Bounds on the charge dispersion of a superconducting island with Josephson energy −5 cos φ + 0.2 cos 3φ − 0.2 cos 4φ + 4 cos 6φ

A superconducting island has H = 4(n − g)² + V in units of its charging energy e²/2C, with V = −5 cos φ + 0.2 cos 3φ − 0.2 cos 4φ + 4 cos 6φ. The phase φ has period 2π, and n = −i d/dφ counts Cooper pairs, with no cut-off. The offset charge is g. Bound the charge dispersion, Δ, which is the ground energy at g = ½ minus that at g = 0.

Bounds, including derived ones, are rounded outwards (lower ones down, upper ones up). The relative width of Δ's interval comes from the printed numbers.

Gauging g away makes ψ periodic at g = 0 and antiperiodic at g = ½. Let E₀ be the lowest periodic level, and E₊ and E₋ the lowest even and odd antiperiodic ones, so that Δ = min(E₊, E₋) − E₀. In z = cos φ, V = 128z⁶ − 193.6z⁴ + 0.8z³ + 73.6z² − 5.6z − 4.2. Each of these states has the sign of a known function G, so μₜ = ∫zᵗ Gψ dφ are moments of a positive measure (Handy and Bessis). Write (H − E)Gh = GR, with primes for d/dz. Then ∫GRψ = 0 for h = zᵗ is their recursion, and their Hankel minors are nonnegative.
For E₀, with G = 1 and μ₀ = 1:
  R = (4z² − 4)h″ + 4zh′ + (128z⁶ − 193.6z⁴ + 0.8z³ + 73.6z² − 5.6z − 4.2 − E)h
  128μₜ₊₆ − 193.6μₜ₊₄ + 0.8μₜ₊₃ + 73.6μₜ₊₂ − 5.6μₜ₊₁ + [0.2(20t² − 21) − E]μₜ − 4t(t − 1)μₜ₋₂ = 0
  μ₆ = (21 + 5E + 28μ₁ − 368μ₂ − 4μ₃ + 968μ₄)/640
  μ₇ = (μ₁ + 5Eμ₁ + 28μ₂ − 368μ₃ − 4μ₄ + 968μ₅)/640
  μ₈ = (5741 + 605E + 3388μ₁ − 49248μ₂ + 400Eμ₂ + 1756μ₃ + 87688μ₄ − 320μ₅)/51200
  μ₄μ₆ − μ₅² = (21μ₄ + 5Eμ₄ + 28μ₁μ₄ − 368μ₂μ₄ − 4μ₃μ₄ + 968μ₄² − 640μ₅²)/640 ≥ 0
For E₊, with G = cos(φ/2) and μ₀ = 1:
  R = (4z² − 4)h″ + (8z − 4)h′ + (128z⁶ − 193.6z⁴ + 0.8z³ + 73.6z² − 5.6z − 3.2 − E)h
  128μₜ₊₆ − 193.6μₜ₊₄ + 0.8μₜ₊₃ + 73.6μₜ₊₂ − 5.6μₜ₊₁ + [0.8(5t² + 5t − 4) − E]μₜ − 4tμₜ₋₁ − 4t(t − 1)μₜ₋₂ = 0
  μ₆ = (16 + 5E + 28μ₁ − 368μ₂ − 4μ₃ + 968μ₄)/640
  μ₇ = (20 − 24μ₁ + 5Eμ₁ + 28μ₂ − 368μ₃ − 4μ₄ + 968μ₅)/640
  μ₈ = (5136 + 605E + 6588μ₁ − 52848μ₂ + 400Eμ₂ + 1756μ₃ + 87688μ₄ − 320μ₅)/51200
  μ₄μ₆ − μ₅² = (16μ₄ + 5Eμ₄ + 28μ₁μ₄ − 368μ₂μ₄ − 4μ₃μ₄ + 968μ₄² − 640μ₅²)/640 ≥ 0
For E₋, with G = sin(φ/2) and μ₀ = 1:
  R = (4z² − 4)h″ + (8z + 4)h′ + (128z⁶ − 193.6z⁴ + 0.8z³ + 73.6z² − 5.6z − 3.2 − E)h
  128μₜ₊₆ − 193.6μₜ₊₄ + 0.8μₜ₊₃ + 73.6μₜ₊₂ − 5.6μₜ₊₁ + [0.8(5t² + 5t − 4) − E]μₜ + 4tμₜ₋₁ − 4t(t − 1)μₜ₋₂ = 0
  μ₆ = (16 + 5E + 28μ₁ − 368μ₂ − 4μ₃ + 968μ₄)/640
  μ₇ = (−20 − 24μ₁ + 5Eμ₁ + 28μ₂ − 368μ₃ − 4μ₄ + 968μ₅)/640
  μ₈ = (5136 + 605E + 188μ₁ − 52848μ₂ + 400Eμ₂ + 1756μ₃ + 87688μ₄ − 320μ₅)/51200
  μ₄μ₆ − μ₅² = (16μ₄ + 5Eμ₄ + 28μ₁μ₄ − 368μ₂μ₄ − 4μ₃μ₄ + 968μ₄² − 640μ₅²)/640 ≥ 0

An h with R > 0 contradicts this, and so excludes E. For G = 1 and E = −2.28,
  h = −z⁸ − 5z⁷ − 6z⁶ + 6.4z⁵ + 10.55z⁴ − 1.3z³ − 2z² + 7.3z + 8.15
  h′ = −8z⁷ − 35z⁶ − 36z⁵ + 32z⁴ + 42.2z³ − 3.9z² − 4z + 7.3
  h″ = −56z⁶ − 210z⁵ − 180z⁴ + 128z³ + 126.6z² − 7.8z − 4
  R = −128z¹⁴ − 640z¹³ − 574.4z¹² + 1786.4z¹¹ + 2434.4z¹⁰ − 1772.64z⁹ − 2961.04z⁸ + 728.76z⁷ + 1541.52z⁶ − 101.928z⁵ − 336.976z⁴ − 1.304z³ + 24.4z² + 0.744z + 0.352
R is positive for −1 < z < 1, with minimum 0.028 at z ≈ 0.878. As h > 0 too, the local energy E + R/h exceeds E, and E₀ > −2.28 (Barta).
For G = 1 and E = −2.12,
  h = z⁸ + 5z⁷ + 5.5z⁶ − 6.4z⁵ − 9.9z⁴ + 1.3z³ + 1.9z² − 7.1z − 7.7
  h′ = 8z⁷ + 35z⁶ + 33z⁵ − 32z⁴ − 39.6z³ + 3.9z² + 3.8z − 7.1
  h″ = 56z⁶ + 210z⁵ + 165z⁴ − 128z³ − 118.8z² + 7.8z + 3.8
  R = 128z¹⁴ + 640z¹³ + 510.4z¹² − 1786.4z¹¹ − 2254.4z¹⁰ + 1772.24z⁹ + 2785.44z⁸ − 700.64z⁷ − 1488.64z⁶ + 60.512z⁵ + 344.592z⁴ + 16.736z³ − 25.312z² − 1.712z + 0.816
R is positive for −1 < z < 1, with minimum 0.060 at z ≈ 0.215. Here h < 0, so the local energy E + R/h is below E, and E₀ < −2.12.
For G = cos(φ/2) and E = −2.7,
  h = −z⁶ + 1.5z⁴ − 0.1z³ − 0.3z² + 0.2z + 0.94
  h′ = −6z⁵ + 6z³ − 0.3z² − 0.6z + 0.2
  h″ = −30z⁴ + 18z² − 0.6z − 0.6
  R = −128z¹² + 385.6z¹⁰ − 13.6z⁹ − 402.4z⁸ + 51.76z⁷ + 121.22z⁶ − 30.72z⁵ + 35.906z⁴ − 11.598z³ − 9.786z² + 1.036z + 1.13
R is positive for −1 < z < 1, with minimum 0.078 at z ≈ 0.486. Also h > 0, so E₊ > −2.7.
For G = cos(φ/2) and E = −1.5,
  h = z⁶ − 1.3z⁴ − 0.18z³ + 0.4z² − 0.5z − 0.8
  h′ = 6z⁵ − 5.2z³ − 0.54z² + 0.8z − 0.5
  h″ = 30z⁴ − 15.6z² − 1.08z + 0.8
  R = 128z¹² − 360z¹⁰ − 22.24z⁹ + 376.48z⁸ − 35.792z⁷ − 109.364z⁶ + 67.152z⁵ − 36.862z⁴ − 27.214z³ + 17.4z² + 2.45z + 0.16
R is positive for −1 < z < 1, with minimum 0.081 at z ≈ −0.0624. Here h < 0, so the local energy E + R/h is below E, and E₊ < −1.5.
Together these prove only E₊ − E₀ < 0.78. The table has the best bounds found as more moments are used, each with an exactly checked h. Diagonalization guides the search for E.

moments up to | E₀ | E₊ | E₋ | Δ | seconds
z⁶ | [−8.3, 8.7] | [−7.3, 9.7] | [−7.4, 9.7] | ≤ 18 | 0.1
z⁸ | [−6.2, 2.0] | [−6.1, 2.0] | [−1.6, 6.6] | ≤ 8.2 | 0.09
z¹⁰ | [−6.2, 1.9] | [−6.0, 1.8] | [−1.4, 6.5] | ≤ 8 | 0.1
z¹² | [−3.1, −0.5] | [−2.51, −1.66] | [1.5, 3.5] | ≤ 1.44 | 0.1
z¹⁶ | [−2.26, −2.14] | [−2.18, −2.07] | [2.36, 2.47] | ≤ 0.19 | 0.2
z²⁰ | [−2.20199, −2.20156] | [−2.12492, −2.12450] | [2.41567, 2.41617] | [0.07664, 0.07749] | 0.3
z²⁴ | [−2.201809, −2.201739] | [−2.124721, −2.124700] | [2.415899, 2.415950] | [0.077018, 0.077109] | 0.5

The last interval for Δ has a width of 0.0012 times its midpoint. At g = ½ the ground state is even about φ = 0 in this gauge, and the first excitation energy lies in [4.540599, 4.540671].

The same method gives Δ as the capacitance is scaled, with V and the unit of energy kept.

factor | Δ
0.5 | [0.52884, 0.52906]
1 | [0.077018, 0.077109]
2 | [0.0050094, 0.0050181]
3 | [0.00061527, 0.00061539]